The scattering parameter of the finite-range potential 1 − 2r² + 2r⁴ in the d wave, bounded by its Born series

In the continuum in three dimensions, H = −∇² + g v(r) (ħ = 1, mass ½), with v(r) = 1 − 2r² + 2r⁴ for r < 1 and v = 0 beyond. At zero energy and ℓ = 2 the radial function R approaches r² − a/r³. How tightly do N Born terms confine a at g = −19 and g = 800, and what changes with ℓ = 3?

Bounds are rounded outwards (lower ones down, upper ones up), as is the limit on the eigenvalues x, but coefficients in formulas go to the nearest. Percentages, except shares of μ, come from the printed numbers.

Expand R/r² = Σ(−g)ⁿfₙ from the free solution f₀ = 1. Later orders are bounded and solve −fₙ₊₁″ − 6fₙ₊₁′/r = v fₙ with fₙ₊₁′(1) = −5fₙ₊₁(1). Then a = m₀g − m₁g² + m₂g³ − …, with mₙ = fₙ₊₁(1).

v f₀ = 1 − 2r² + 2r⁴
f₁ = 1/15 − r²/14 + r⁴/18 − r⁶/33
m₀ = 71/3465 ≈ 0.02049062
v f₁ = 1/15 − 43r²/210 + 209r⁴/630 − 197r⁶/693 + 17r⁸/99 − 2r¹⁰/33
f₂ = 53/18900 − r²/210 + 43r⁴/7560 − 19r⁶/3780 + 197r⁸/72072 − 17r¹⁰/14850 + r¹²/3366
m₁ = 1354/2297295 ≈ 0.0005893888
m₂ ≈ 0.00001793752, m₃ ≈ 5.545235×10⁻⁷, m₄ ≈ 1.723011×10⁻⁸, m₅ ≈ 5.363199×10⁻¹⁰, m₆ ≈ 1.670454×10⁻¹¹

These are moments of a positive measure μ on the eigenvalues x of the Birman–Schwinger kernel K = √v (−∇²)⁻¹ √v, and a = ∫ g dμ/(1 + gx). Here Tr K = 1/15 ≈ 0.066667 and Tr K² = 11/9450 ≈ 0.0011640, which exceeds each x², so 0 < x < 1/29. For g > −29, Jensen's inequality for dμ shows that (71g/3465)/(1 + 1354g/47073) is below a for repulsion and above it for attraction. For x dμ it gives a ≤ 71g/3465 − (1354g²/2297295)/(1 + 0.0304341g). For (1 − 29x)dμ, whose mean is (m₁ − 29m₂)/(m₀ − 29m₁) ≈ 0.0203631, it gives a ≥ 0.00829935g/(1 + 0.0203631g) + 0.0121913g/(1 + g/29). With m₀m₂ − m₁² ≈ 2.0172×10⁻⁸, m₀m₃ − m₁m₂ ≈ 7.9036×10⁻¹⁰ and m₁m₃ − m₂² ≈ 5.0753×10⁻¹², the two-point Gauss rule sharpens the first formula to (71g/3465 + 0.000213462g²)/(1 + 0.0391814g + 0.000251605g²). Decimals are shown rounded, while these formulas, the Born sums and the bounds use unrounded ones. The tables use such rules for N moments, fixing nodes at the ends of the range as needed (Radau, Lobatto), and gaps are relative to a as found by direct integration.

At g = −19 the sector has no bound state, since 19 < 29:
N | Born sum | lower | upper | gap
1 | −0.3893 | −1.130 | −0.389 | 82%
2 | −0.6021 | −1.007 | −0.858 | 17%
3 | −0.7251 | −0.929 | −0.8938 | 3.9%
4 | −0.7974 | −0.9096 | −0.90149 | 0.90%
5 | −0.8401 | −0.90244 | −0.901844 | 0.066%
6 | −0.8653 | −0.901934 | −0.9018784 | 0.0062%
Direct integration (uncertified) gives −0.9018795, so the four-term sum misses by 12% and the Gauss rule by 0.043%.

At g = 800 the series diverges, its radius being below m₀/m₁ ≈ 34.77:
N | Born sum | lower | upper | gap
1 | 16.39 | 0.573 | 16.4 | 1910%
2 | −360.8 | 0.682 | 3.20 | 303%
3 | 8823 | 0.725 | 1.511 | 95%
4 | −218300 | 0.791 | 1.295 | 61%
5 | 5428000 | 0.796 | 0.911 | 14%
6 | −1.352×10⁸ | 0.8212 | 0.898 | 9.3%
7 | 3.368×10⁹ | 0.8220 | 0.841 | 2.3%
Direct integration (uncertified) gives 0.8300, so the upper bound has 92% of the slack at N = 4. The hard sphere's a ≤ 1 beats the upper bound up to N = 4.

With ℓ = 3, R approaches r³ − a/r⁴, R/r³ = Σ(−g)ⁿfₙ, f₀ = 1 and −fₙ₊₁″ − 8fₙ₊₁′/r = v fₙ with fₙ₊₁′(1) = −7fₙ₊₁(1):
v f₀ = 1 − 2r² + 2r⁴
f₁ = 1/21 − r²/18 + r⁴/22 − r⁶/39
m₀ = 107/9009 ≈ 0.01187701
v f₁ = 1/21 − 19r²/126 + 349r⁴/1386 − 293r⁶/1287 + 61r⁸/429 − 2r¹⁰/39
f₂ = 5171/3783780 − r²/378 + 19r⁴/5544 − 349r⁶/108108 + 293r⁸/154440 − 61r¹⁰/72930 + r¹²/4446
m₁ = 4834/23503095 ≈ 0.0002056750
m₂ ≈ 3.806307×10⁻⁶, m₃ ≈ 7.182655×10⁻⁸
Now Tr K = 1/21 ≈ 0.047619 and Tr K² = 881/1891890 ≈ 0.00046567, so 0 < x < 1/46. For g > −46, 0.00578450g/(1 + 0.0126595g) + 0.00609252g/(1 + g/46) ≤ a ≤ 107g/9009 − (4834g²/23503095)/(1 + 0.0185064g). At g = −19 that is −0.3420 ≤ a ≤ −0.34017, around the integrated −0.340677, a gap of 0.54% instead of 3.9%. The Gauss rule (107g/9009 + 0.0000813957g²)/(1 + 0.0241703g + 0.0000980817g²) gives a ≤ −0.340661. Numerically, the largest x is 1/52.41 instead of 1/32.09, and its share of μ 86% instead of 89%.